Moment bounds for two spin-3/2 ions joined by a ligand at 135°

The cluster has eight orbitals and 10 electrons, with model parameters in eV:
- ions A and B: orbitals d₁, d₂ and d₃ at ε = −5; U = 3, J = 0.5
- ligand L: orbitals x and y at ε = −8; U = 4, J = 0.8
Each atom has Σ εᵢnᵢ + U Σ nᵢ↑nᵢ↓, plus Kanamori's (U − 5J/2)nᵢnⱼ − 2J Sᵢ·Sⱼ + J(c†ᵢ↑c†ᵢ↓cⱼ↓cⱼ↑ + h.c.) for each pair of its orbitals. The hopping −t Σσ (c†ᵢσ cⱼσ + h.c.) has t = 0.92 for A(d₁)–L(x); t = −0.92 for B(d₁)–L(x); t = 0.38 for A(d₁)–L(y) and B(d₁)–L(y).

E(S) is this finite model's lowest energy with total spin S, measured from −37 eV, the rounded minimum without hopping. Do high-degree operators on single atoms or bilinears between atoms give the better lower bound?

Bounds are rounded outwards (lower ones down, upper ones up). Gaps and percentages come from the printed numbers, and those marked ≤ are rounded up.

Writing n(s) for n electrons with spin s, the interacting atoms have these lowest energies at and near their fillings:
- A and B: 2(0) at −7.5; 2(1) at −8.5; 3(1/2) at −9; 3(3/2) at −10.5; 4(0) at −7.5; 4(1) at −8.5
- L: 2(0) at −12.8; 2(1) at −14.4; 3(1/2) at −16; 4(0) at −16

Without hopping, a lowest state has 3(3/2) on A, 4(0) on L and 3(3/2) on B, at −10.5 − 16 − 10.5. With it, numerical eigenvectors give E(0) ≤ −0.8331, E(1) ≤ −0.8225, E(2) ≤ −0.8002 and E(3) ≤ −0.7626. For certified lower bounds we minimize ⟨H⟩ over symmetric moments that make ⟨X†Y⟩ positive semidefinite for X and Y in one list for the whole cluster, in a state annihilated by Σnᵢ − 10, by the total Sᶻ − S and S⁺, and by operators that lead to an impossible sector. The list always has 1, c, c† and the bilinears within each atom.

One route adds the bilinears between atoms, which gives the D, Q and G conditions. The other makes each interacting atom's density matrix positive, and adds the spin-½ parts of its cubic operators c†cc and quintic ones c†c†ccc, with adjoints, in which just one orbital, a hopping one, appears an odd number of times. For example, with A's orbitals numbered in order, the commutator of c₁↑ with that atom's energy is −5c₁↑ + 3n₁↓c₁↑ + 1.5n₂↑c₁↑ + 2n₂↓c₁↑ − 0.5S⁻₂c₁↓ + 0.5c†₁↓c₂↓c₂↑ + 1.5n₃↑c₁↑ + 2n₃↓c₁↑ − 0.5S⁻₃c₁↓ + 0.5c†₁↓c₃↓c₃↑. Spin dressing adds Sᶻc↑ + S⁻c↓, with an ion's spin and another atom's hopping electron.

constraints | moments for each S | seconds | E(0) ≥ | E(1) ≥ | E(2) ≥ | gap/|E(0)|
atomic density matrices | 125, 249, 249 | 0.8 | −1.341 | −1.338 | −1.131 | 61%
those + cubic | 245, 489, 489 | 1.7 | −0.9177 | −0.9092 | −0.8749 | 10%
those + cubic + quintic | 885, 1769, 1769 | 24 | −0.9040 | −0.8971 | −0.8648 | 8.5%
DQG | 159, 364, 364 | 1.1 | −0.8399 | −0.8283 | −0.8007 | 0.82%
DQG + atomic density matrices | 201, 447, 447 | 2.6 | −0.8393 | −0.8278 | −0.8006 | 0.74%
both routes | 921, 1887, 1887 | 28 | −0.8360 | −0.8272 | −0.8005 | 0.35%
both + spin dressing | 1124, 2343, 2343 | 44 | −0.8344 | −0.8251 | −0.8005 | 0.16%

For the singlet, which hopping takes down to −0.833 eV, the atomic route leaves 10 times the gap that DQG does. The trial states put the triplet 10.6 meV above the singlet, and the table proves at least 8 meV. These are some uncertified optimal moments for S = 0, each rounded on its own, where a hop is Σσ (c†c + h.c.).

mean of | first row | with cubic | DQG | last row | trial state, symmetrized
electrons in A(d₁) | 1.000 | 1.076 | 1.137 | 1.138 | 1.138
electrons in A(d₂) | 1.113 | 1.048 | 1.001 | 1.000 | 1.000
electrons in L(x) | 1.581 | 1.706 | 1.747 | 1.752 | 1.753
electrons in L(y) | 1.970 | 1.951 | 1.972 | 1.971 | 1.971
electrons in B(d₁) | 1.000 | 1.076 | 1.137 | 1.138 | 1.138
electrons in B(d₂) | 1.112 | 1.048 | 1.001 | 1.000 | 1.000
spin squared on A | 3.354 | 3.405 | 3.477 | 3.487 | 3.489
spin squared on B | 3.359 | 3.405 | 3.477 | 3.487 | 3.489
hop A(d₁)–L(x) | 1.151 | 0.784 | 0.727 | 0.714 | 0.711
hop A(d₁)–L(y) | 0.159 | 0.280 | 0.187 | 0.196 | 0.196
hop L(x)–B(d₁) | −1.151 | −0.784 | −0.727 | −0.714 | −0.711
hop L(y)–B(d₁) | 0.159 | 0.280 | 0.187 | 0.196 | 0.196
spin product of A and B | −3.188 | −3.277 | −3.378 | −3.389 | −3.392

Scaling every hopping changes the comparison as follows.

S | factor | E(S) ≤ | with cubic | gap | DQG | gap
0 | 0.25 | −0.060982 | −0.06176 | 1.3% | −0.061025 | 0.071%
0 | 0.5 | −0.23417 | −0.2446 | 4.5% | −0.23477 | 0.26%
0 | 2 | −2.6249 | −2.899 | 10% | −2.6646 | 1.5%
0 | 4 | −7.7500 | −8.199 | 5.8% | −7.874 | 1.6%
1 | 0.25 | −0.060890 | −0.06169 | 1.3% | −0.060924 | 0.056%
1 | 0.5 | −0.23297 | −0.2435 | 4.5% | −0.23347 | 0.21%
1 | 2 | −2.5876 | −2.877 | 11% | −2.6311 | 1.7%
1 | 4 | −7.7520 | −8.174 | 5.4% | −7.861 | 1.4%
2 | 0.25 | −0.060706 | −0.06139 | 1.1% | −0.060708 | ≤0.01%
2 | 0.5 | −0.23054 | −0.2395 | 3.9% | −0.23057 | ≤0.02%
2 | 2 | −2.4964 | −2.759 | 11% | −2.4991 | 0.11%
2 | 4 | −7.6467 | −7.830 | 2.4% | −7.6653 | 0.24%